Two unequal rooms joined by one door

The hard box 0 < x < 19, 0 < y < 12 has a thin hard wall at x = 14, open for 0 < y < 5. Bound the lowest levels of the continuum −∇².

Bounds, including those on the lowest level's shift, are rounded outwards (lower ones down, upper ones up). Gaps, percentages and the shift come from the printed numbers.

Without the wall, the first levels are 505π²/51984 = 0.09588 and 937π²/51984 = 0.1779. With the door shut, the first is 85π²/7056 = 0.118894. At energy E, the mode sin qy with q = mπ/12 has κ = √(q² − E), and with unit value at the wall and zero at both ends, its slope drops there by D = κ(coth 14κ + coth 5κ).

Weinstein's method lowers the levels by relaxing ψ = 0 on the wall to the single condition ∫gψ dy = 0. Take g = 6 on (5, 5.25) and 1 on (5.25, 12), so that G = ∫g sin qy dy = [6 cos(5q) − 5 cos(21q/4) − cos(12q)]/q. At E = 0.115:

m | κ | D | G | G²/D ≤
1 | 0.21555i | −1.615 | 6.0255 | −22.48
2 | 0.3989 | 0.8129 | −3.011 | 11.16
3 | 0.7084 | 1.418 | −0.592 | 0.25
4 | 0.9908 | 1.982 | −1.466 | 1.09
5 | 1.2643 | 2.529 | 2.015 | 1.61
6 | 1.534 | 3.068 | 0.581 | 0.12
7 | 1.801 | 3.602 | 0.059 | 0.01
8 | 2.067 | 4.134 | −1.910 | 0.89
9 | 2.3317 | 4.663 | 0.144 | 0.01
10 | 2.596 | 5.192 | 0.872 | 0.15

The later terms add at most 2.64, for a total of at most −4.55. A negative total means that the constraint removes the one level below E, so λ₁ ≥ 0.115. From above, let ψ solve −∇²ψ = Eψ in each room. Across the door it is piecewise linear, with 0 at the ends and 6 at 2.5 and 5 at 4.5. Its transform is F = [29/10 sin(5q/2) + 19/2 sin(9q/2) − 10 sin(5q)]/q². At E = 0.117:

m | κ | D | F | F²D ≤
1 | 0.220139i | −3.574 | 12.8833 | −593.2
2 | 0.3964 | 0.8082 | 16.482 | 219.6
3 | 0.7070 | 1.415 | 9.913 | 139.1
4 | 0.9898 | 1.980 | 0.556 | 0.7
5 | 1.2635 | 2.527 | −3.853 | 37.6
6 | 1.533 | 3.066 | −2.161 | 14.4
7 | 1.8004 | 3.601 | 0.987 | 3.6
8 | 2.0663 | 4.133 | 1.402 | 8.2
9 | 2.331 | 4.662 | −0.507 | 1.2
10 | 2.5956 | 5.191 | −1.600 | 13.3

The later terms add at most 64.8, for a total of at most −90.7. This has the sign of ∫|∇ψ|² − Eψ², so λ₁ ≤ 0.117. With several functions of each kind the sums become matrices, whose negative eigenvalues count the levels. The first row below starts afresh, with a constant g on each piece of wall and a single hat function in each door, and later rows subdivide these, most finely near the wall's tips.

functions g, ψ | λ₁ | λ₂ | λ₃ | λ₄ | λ₁'s gap/shift | time
1, 1 | 0.1143 to 0.1174 | 0.233 to 0.261 | 0.306 to 0.319 | 0.347 to 0.392 | 131% | 0.1 s
4, 3 | 0.11639 to 0.11664 | 0.2533 to 0.2553 | 0.3160 to 0.3175 | 0.3721 to 0.3773 | 11% | 0.1 s
8, 7 | 0.116503 to 0.116547 | 0.2540 to 0.2545 | 0.3168 to 0.3171 | 0.3738 to 0.3748 | 1.9% | 0.2 s
16, 15 | 0.1165241 to 0.1165294 | 0.2542 to 0.2543 | 0.3169 to 0.3170 | 0.3742 to 0.3744 | 0.22% | 0.3 s

The shift of λ₁ from the shut room is 0.002364 to 0.002370, and the table divides by the first. That is 10% of what removing the wall would give, with 42% of it open.